Ground state of 15 particles with the Coulomb repulsion 1/r on a cone

15 identical classical particles lie on the cone z = 0.5ρ, ρ ≤ 1 (ρ is the distance from the z axis). Each of the 105 pairs adds v = 1/r, with r the straight-line distance. Enclose the lowest energy E₀ over all configurations.

Bounds, including the cost of any other n, are rounded outwards (lower ones down, upper ones up). Gaps come from the printed bounds.

The tangent in r² at r = 1.46 gives v ≥ 1.0273 − 0.16067r² (rounded outwards). All points lie in a ball of squared radius 1, so Σ_pairs r² ≤ 225, and E₀ ≥ 71.7. A regular 15-gon at ρ = 1 has the distances 0.416, 0.813, 1.176, 1.486, 1.732, 1.902, 1.989. Unrounded, they give v = 2.405, 1.229, 0.8507, 0.6728, 0.5774, 0.5257, 0.5028, so E₀ ≤ 101.46.

The best of 600 numerical descents (point group C14v), with its particles grouped by place on the meridian, and with distances and energies from the unrounded positions:
particles | ρ | z | azimuths φ (°) | nearest r | Σv within
1 | 0 | 0 | – | 1.118 | 0
14 | 1 | 0.5 | 0 26 51 77 103 129 154 180 206 231 257 283 309 334 | 0.445 | 86.2210
Pairs between rows add 12.5220. The total, verified and rounded up, gives E₀ ≤ 98.7430.

Let K(x, x′) = Σ_m K_m(s, s′) cos m(φ − φ′), s being the place on the meridian. If each K_m is a positive semidefinite form in a few functions of s, then Σ_ij K, with i = j included, is a sum of squares. Subtracting it and sharing the one-body terms among the pairs gives E₀ ≥ 105 min [v − 2K(x, x′) + W(x) + W(x′)] with W = −K(x, x)/14. With functions adapted to the trial configuration above, a semidefinite program picks K at sampled positions, and the minimum is then bounded rigorously on small cells that cover all positions. Its dual, the relaxed optimum, is a pair distribution that no configuration need have. The table gives its (uncertified) particle count and mean z in zones cut midway between the rows above, omitting zones with under 0.01 and merging neighbours whose means nearly coincide. Gaps are relative to 15a|v′(a)| = 33.7, with a = 0.445 the median nearest distance.
functions for m = 0, 1, … | relaxed optimum | lower bound | gap | seconds
3 1 1 1 | 15 at 0.5 | 88.4 | 31% | 7.3
4 2 2 1 1 1 | 1 at ≈0, 14 at 0.5 | 94.49 | 13% | 7.7
5 4 3 2 2 2 1 1 1 | 1 at ≈0, 14 at 0.5 | 97.894 | 2.5% | 8.0
7 5 5 4 4 3 3 2 2 1 1 1 1 1 | 1.24 at 0.04, 13.76 at 0.5 | 98.7237 | 0.057% | 12
10 8 7 6 6 5 5 4 4 3 3 2 2 2 2 1 1 1 1 | 1.23 at 0.04, 13.77 at 0.5 | 98.7260 | 0.050% | 14

A harmonic costs nothing on a thin ring where its own sum vanishes. On the trial's largest row, the unrounded angles give Σ_ij cos m(φ − φ′) = 0, 0, 0, 0, 0, 0, 0, 0, 0, 0, 0, 0, 0, 196 for m = 1 to 14. Of the best kernel's gap of 0.0170 (with shares from unrounded values), 45% is the trial's Σ_ij K, led by m = 0 (45%). Passing from sampled positions to whole cells loses 40%, and the rest is pairs above the minimum.

The number n of particles with z < 0.25 is 1 in the trial and 1.23 in the best kernel's relaxed optimum. Once n is fixed, pairs with two, one or no particles there can have separate minima. For n = 1 a new kernel gives 14 × 0.9403667 + 91 × 0.9403459 ≥ 98.7366. One more kernel is made for n = 0 and one for n = 2 to 15 together (33 s in all), and each n takes the best bound from any kernel, the earlier ones included:
n | E, at least
0 | 99.7453
1 | 98.7366
2 | 98.8448
3 | 99.1279
4 to 15 | 98.8462
Every ground state thus has n = 1, and any other n costs at least 0.1 more. In all, 98.7366 ≤ E₀ ≤ 98.7430, a gap of 0.019% against the tangent's 80%.